Weighted clusters for the spin-1/2 J–Q model on the stacked kagome lattice, J = (1, 1), Q = 2

Spins 1/2 sit on the infinite stacked kagome lattice (identical layers directly above each other). Its 3D cell has three sites (A1 to A3), and A2(0,1,0) is A2 shifted by (0,1,0) cells. Each cell's nine bonds form two symmetry classes:
class 1, J₁ = 1: A1–A2, A1–A2(0,1,0), A1–A3, A1–A3(−1,1,0), A2–A3, A2–A3(−1,0,0) (in a layer, making sheets)
class 2, J₂ = 1: A1–A1(0,0,1), A2–A2(0,0,1), A3–A3(0,0,1) (between layers, making chains)
H = Σ J Sᵢ·Sⱼ − Q Σ R counts each bond once, with Q = 2 and ħ = 1. Each cell has a term R on the rings A1–A1(0,0,1)–A2(0,0,1)–A2, A1–A1(0,0,1)–A2(0,1,1)–A2(0,1,0), A1–A1(0,0,1)–A3(−1,1,1)–A3(−1,1,0), A1–A1(0,0,1)–A3(0,0,1)–A3, A2–A2(0,0,1)–A3(−1,0,1)–A3(−1,0,0) and A2–A2(0,0,1)–A3(0,0,1)–A3. On a ring 1–2–3–4, R = Π₁₂Π₃₄ + Π₁₄Π₂₃, with the singlet projector Πᵢⱼ = 1/4 − Sᵢ·Sⱼ. Bound the ground-state energy per site, e.

Bounds are rounded outwards (lower ones down, upper ones up). Unless stated otherwise, gaps and percentages come from the printed numbers.

Let c₁, c₂ be the means of ⟨S·S⟩ over each class and r that of ⟨R⟩ over the rings. Then e = 2c₁ + c₂ − 4r. One bond has S·S = −3/4, 1/4 at total spin 0, 1, with levels −0.75, 0.25. R lies between 0 and 3/2. Term by term, e ≥ −3 × 0.75 − 2 × 3 = −8.2500.

Any state bounds e from above. These repeat a unit along the given cell vectors, perhaps with commuting or disjoint gates on top, so that interval arithmetic can evaluate them on the infinite lattice.
optimized unit | repeated by | e ≤
six unentangled spins | (1,0,0) (0,1,1) (0,0,2) | −2.0833
one 12-site cluster | (1,0,0) (0,1,2) (0,1,−2) | −3.2957
one 12-site cluster joined by three 4-site gates | (1,0,0) (0,1,2) (0,1,−2) | −3.2963

For Anderson's cluster bound, spread one cell's total couplings, 6 for c₁, 3 for c₂ and −12 for r, over the matching terms in a cluster, to make an operator W. Averaged over its symmetry copies, ⟨W⟩ = 3e in the ground state, so e ≥ λ/3 for its lowest eigenvalue λ. The weights can be tuned, and other terms added with weights that cancel over equivalent places, since neither changes that average. These are six of 43 clusters tried with tuned weights, each the best trade-off of bound and simplicity in its size range, except IV, picked as a weaker contrast:
I, a square with two of its 14 neighbours: A1, A2, A2(0,0,1), A1(0,0,1), A3, A3(−1,1,0)
II, a square with two of its 14 neighbours and two further sites: A1, A2, A2(0,0,1), A1(0,0,1), A3, A3(0,0,1), A3(0,0,−1), A3(0,0,2)
III, a class-1 triangle with eight of its twelve neighbours: A1, A2, A3, A1(0,−1,0), A3(−1,0,0), A2(0,0,1), A2(0,0,−1), A1(0,0,1), A1(0,0,−1), A3(0,0,1), A3(0,0,−1)
IV, a square with six of its 14 neighbours and two further sites: A1, A2, A2(0,0,1), A1(0,0,1), A3, A3(0,0,1), A3(0,0,−1), A3(0,0,2), A1(0,0,−1), A2(0,0,−1), A1(0,0,2), A2(0,0,2)
V, A1 with its six neighbours and six further sites: A1, A2, A3, A2(0,1,0), A3(−1,1,0), A1(0,0,1), A1(0,0,−1), A2(0,0,1), A2(0,0,−1), A3(0,0,1), A3(0,0,−1), A2(0,1,1), A2(0,1,−1)
VI, a class-2 bond with its ten neighbours and four further sites: A1, A1(0,0,1), A2, A2(0,0,1), A3, A3(0,0,1), A2(0,1,0), A2(0,1,1), A3(−1,1,0), A3(−1,1,1), A1(0,0,−1), A1(0,0,2), A2(0,0,−1), A3(0,0,−1), A2(0,1,−1), A3(−1,1,−1)

The table has certified lower bounds on e, with the number of free weights in brackets. The gap is from a row's best bound to the best trial state's energy, relative to 2.7963, that state's depth below the infinite-temperature energy −0.5.
cluster | sites | bonds by class | equal weights | tuned weights | added pair terms | added four-site terms | gap | seconds
I | 6 | 5+2 | −6.9105 | −6.0851 (5) | −6.0760 (9) | −6.0597 (18) | 99% | 0.1
II | 8 | 6+5 | −5.9212 | −4.3952 (4) | −4.3642 (6) | −4.2916 (21) | 36% | 0.3
III | 11 | 12+6 | −4.3445 | −3.9635 (7) | −3.8939 (12) | −3.8681 (100) | 20% | 5
IV | 12 | 12+9 | −4.6273 | −4.1892 (3) | −4.1892 (4) | −4.1888 (34) | 32% | 1
V | 13 | 14+8 | −4.4849 | −3.8972 (15) | −3.8252 (38) | not run | 19% | 4
VI | 16 | 18+11 | −4.2257 | −3.8159 (12) | −3.7736 (29) | not run | 17% | 23
On VI, tuned weights close 44% of the gap from −4.2257 and added pair terms 4.6%. The 11 sites of III beat the 12 of IV by 0.3207.

Number the sites of VI from 1 to 16. Each row's terms share its weight evenly.
for | terms | equal weight | mean in a ground state of that W | tuned weight
c₁ | 1–3, 1–5, 1–7, 1–9 | 4/3 | −0.066 | 4.92
c₁ | 2–4, 2–6, 2–8, 2–10 | 4/3 | −0.032 | 0.27
c₁ | 3–5, 7–9 | 2/3 | −0.341 | 2.1
c₁ | 4–6, 8–10 | 2/3 | −0.553 | 0.55
c₁ | 11–13, 11–14, 11–15, 11–16 | 4/3 | −0.040 | −1.92
c₁ | 13–14, 15–16 | 2/3 | −0.519 | 0.08
c₂ | 1–2 | 3/11 | −0.415 | 4.07
c₂ | 1–11 | 3/11 | −0.487 | 3.02
c₂ | 2–12 | 3/11 | −0.508 | 2.8
c₂ | 3–4, 5–6, 7–8, 9–10 | 12/11 | −0.381 | −4.03
c₂ | 3–13, 5–14, 7–15, 9–16 | 12/11 | −0.421 | −2.86
r | 1–2–4–3, 1–2–6–5, 1–2–8–7, 1–2–10–9 | −4 | 0.665 | −7.4
r | 11–1–3–13, 11–1–5–14, 11–1–7–15, 11–1–9–16 | −4 | 0.755 | −5.42
r | 3–4–6–5, 7–8–10–9 | −2 | 1.128 | 0.54
r | 13–3–5–14, 15–7–9–16 | −2 | 1.177 | 0.28
Equal weights let r be 0.665 on 1–2–4–3 but 1.177 on the equivalent 13–3–5–14. Tuning gives these two terms the weights −1.9 and 0.14, and both means become 0.780 in a mixture of the tuned W's lowest states. For total Sᶻ = 0, 1, 2, 3, 4, W's lowest levels are −11.4484, −11.4484, −11.4484, −11.0070, −10.4648, and no other sector goes below the least of them. With these rounded weights, interval Cholesky factorization proves W ≥ −11.4484, so e ≥ −3.8162. The table's −3.8159 comes from a separate certificate, with the weights tuned to seven decimals.

That optimum still tells apart operators that the lattice makes equivalent. Added terms equalize the sets (a), (b) and (c) in turn, each the best of up to four tried, using eleven of the 17 further free weights.
set | added terms | mean just before its turn | weight
(a) | S·S on 1–4, 1–6, 1–8, 1–10 | 0.083 | −2.11
(a) | S·S on 1–13, 1–14, 1–15, 1–16 | 0.074 | −2.83
(a) | S·S on 2–3, 2–5, 2–7, 2–9 | 0.096 | 2.75
(a) | S·S on 3–6, 4–5, 7–10, 8–9 | 0.073 | −0.62
(a) | S·S on 3–11, 5–11, 7–11, 9–11 | 0.110 | 1.96
(a) | S·S on 3–14, 5–13, 7–16, 9–15 | 0.085 | −0.57
(a) | S·S on 4–12, 6–12, 8–12, 10–12 | 0.114 | 1.42
(b) | S·S on 1–12 | 0.186 | −0.67
(b) | S·S on 2–11 | 0.194 | 1.84
(b) | S·S on 4–13, 6–14, 8–15, 10–16 | 0.173 | −1.17
(c) | S·S on 2–13, 2–14, 2–15, 2–16 | −0.059 | 0.16
(c) | S·S on 3–12, 5–12, 7–12, 9–12 | −0.060 | 0.04
(c) | S·S on 4–11, 6–11, 8–11, 10–11 | −0.060 | 0.16
(c) | S·S on 4–14, 6–13, 8–16, 10–15 | −0.078 | −0.36
The 15 earlier weights are now 7.95, −0.48, 1.1, 0.31, −3.02, 0.14, 5.86, 4.98, 1.53, −4.81, −4.56, −6.74, −5.99, 0.46, 0.27. With this rounding, W ≥ −11.3434, so e ≥ −3.7812, a gain of 0.035. With unrounded weights, the three steps bring 82%, 15% and 3% of the gain. The table's −3.7736 comes from a separate certificate, with all 29 free weights tuned to seven decimals.

The best lower bound is the table's entry for VI with added pair terms, whose certificate isn't printed. So −3.7736 ≤ e ≤ −3.2963, which is 1.2130 to 1.6903 below the unentangled state's −2.0833. Diagonalizing 18 sites with periods (1,0,2) (1,−1,−2) (0,1,−2) gives an uncertified −3.6358.
uncertified mean | optimum of cluster VI | best trial state | difference × coefficient in e
c₁ | −0.1206 | −0.0561 | 0.1290
c₂ | −0.4356 | −0.3735 | 0.0621
r | 0.7742 | 0.7027 | 0.2860
The last column adds up to 0.4771, which differs from cluster VI's gap of 0.4773 owing to rounding.

Retuning cluster V, without added terms, at other values of Q gives these bounds, beside its uncertified means:
Q | e ≥ | c₁ | c₂ | r
0.5 | −1.5271 | −0.16 | −0.43 | 0.77
1 | −2.3092 | −0.15 | −0.43 | 0.79
1.5 | −3.1011 | −0.14 | −0.44 | 0.79
2.5 | −4.6954 | −0.13 | −0.44 | 0.80
3 | −5.4950 | −0.13 | −0.44 | 0.80
4 | −7.0964 | −0.12 | −0.44 | 0.80
Used as a trial state at another Q, the original ground state has energy e + (−2r)(Q − 2), which can't be below that row's bound. Since e ≤ −3.2963, Q = 4 gives r ≤ (−7.0964 + 3.2963)/(−4) ≤ 0.951 and Q = 0.5 gives r ≥ (−1.5271 + 3.2963)/3 ≥ 0.589.